Effective mass along ∇z from the ground state's density, in a body-centred tetragonal lattice with space group I4/mmm

In the infinite continuum, H = −∇² + (∇²√ρ)/√ρ has ground state √ρ, where

ρ = 1 + 0.2 C₁ − 0.4 C₂
C₁ = cos x cos z + cos y cos z
C₂ = cos 2z

The coordinates are the phases of the reciprocal basis vectors, in which ∇² = ∂x² + ∂y² + 0.75∂z². For small k along ∇z the lowest band is φ|k|². Bound φ = m/m*, which is also a mean-field condensate's superfluid fraction at this density.

Bounds are rounded outwards (lower ones down, upper ones up). Percentages come from the printed numbers.

For periodic u, the state √ρ exp(iκ(z + u)) has energy κ²J, where J = ⟨ρ|∇(z + u)|²⟩ is a mean over the cell. The best u is exact to order κ², so φ = min J/0.75. Subdivision and a term-by-term estimate prove 0.2 ≤ ρ ≤ 1.46, so φ ≥ 0.2. By Cauchy–Schwarz, any conserved current also gives a lower bound. A uniform one gives φ ≥ 1/⟨1/ρ⟩ ≥ 0.86, and straight streamlines (Leggett) the mean of each line's harmonic mean, φ ≥ 0.86. At fixed z, ρ averages to 1 − 0.4 cos 2z, so the best u(z) gives the harmonic mean of that, φ ≤ 0.917.

Any u has a residual r = ∇·ρ∇(z + u), and correcting it would lower J by exactly ⟨r (−∇·ρ∇)⁻¹ r⟩. Replacing ρ there by its extremes puts the minimum between J − R/0.2 and J − R/1.46, where R = ⟨r (−∇²)⁻¹ r⟩. These six waves are needed, with −∇²f = tf:

wave | t | mean square
f₁ = cos x sin z + cos y sin z | 1.75 | 1/2
f₂ = sin 2z | 3 | 1/2
f₃ = cos x cos y sin 2z | 5 | 1/8
f₄ = cos 2x sin 2z + cos 2y sin 2z | 7 | 1/2
f₅ = cos x sin 3z + cos y sin 3z | 7.75 | 1/2
f₆ = sin 4z | 12 | 1/2

∇z·∇C₁ = −0.75 f₁ and ∇z·∇C₂ = −1.5 f₂. So u = 0 has r = −0.15 f₁ + 0.6 f₂ and R = 0.15²×(1/2)/1.75 + 0.6²×(1/2)/3 ≈ 0.06643, giving 0.557 ≤ φ ≤ 0.940, which gains nothing from below. Next vary u in f₁ and f₂.

−∇·(C₁∇f₁) = (3/4) f₂ + (5/2) f₃ + (7/8) f₄
−∇·(C₂∇f₁) = −(1/8) f₁ + (13/8) f₅
−∇·(C₁∇f₂) = (3/4) f₁ + (9/4) f₅
−∇·(C₂∇f₂) = 3 f₆

With coefficients c₁ and c₂, J = 0.75 + 0.15 c₁ − 0.6 c₂ + 0.9 c₁² + 0.15 c₁c₂ + 1.5 c₂². Near its minimum, u = −0.1 f₁ + 0.21 f₂ has J ≈ 0.6810 and
r = −0.0015 f₁ − 0.015 f₂ + 0.05 f₃ + 0.0175 f₄ − 0.1595 f₅ + 0.252 f₆.
Then R ≈ 0.00441 (its largest parts being 60% from f₆, 37% from f₅ and 1.4% from f₃), so 0.878 ≤ φ ≤ 0.904. The best u has the symmetry of ∇z·∇ρ, and all such waves up to a cutoff give:

symmetrized waves in u | J/0.75 ≤ | φ ≥ | φ ≤ | width/(1 − φ) | time
2 with t ≤ 3 | 0.908 | 0.879 | 0.905 | 26% | 1 ms
5 with t ≤ 7 | 0.908 | 0.879 | 0.904 | 25% | 5 ms
11 with t ≤ 13 | 0.9012 | 0.8981 | 0.9008 | 2.7% | 1 ms
25 with t ≤ 23.75 | 0.9007 | 0.8990 | 0.9005 | 1.5% | 2 ms
56 with t ≤ 43.75 | 0.90026 | 0.90010 | 0.90024 | 0.14% | 7 ms
124 with t ≤ 77 | 0.9002101 | 0.9002029 | 0.9002091 | 0.0062% | 9 ms
273 with t ≤ 133 | 0.90020786 | 0.90020752 | 0.90020781 | 0.00029% | 21 ms

So 1.11085461 ≤ m*/m ≤ 1.11085498. Second order in ρ − 1 gives 1 − 0.06643/0.75, which is provably too high, by about 11% of 1 − φ. Along ∇x, φ lies in [0.9937, 0.9938], so that direction is lighter.

Changing the modulation gives:

ρ | second order | certified φ
1 + 0.1 C₁ − 0.2 C₂ | 0.9779 | [0.9770, 0.9771]
1 − 0.1 C₁ + 0.2 C₂ | 0.9779 | [0.9779, 0.9780]
1 − 0.4 C₂ | 0.9200 | [0.9165, 0.9166]
1 + 0.2 C₁ | 0.9914 | [0.9913, 0.9914]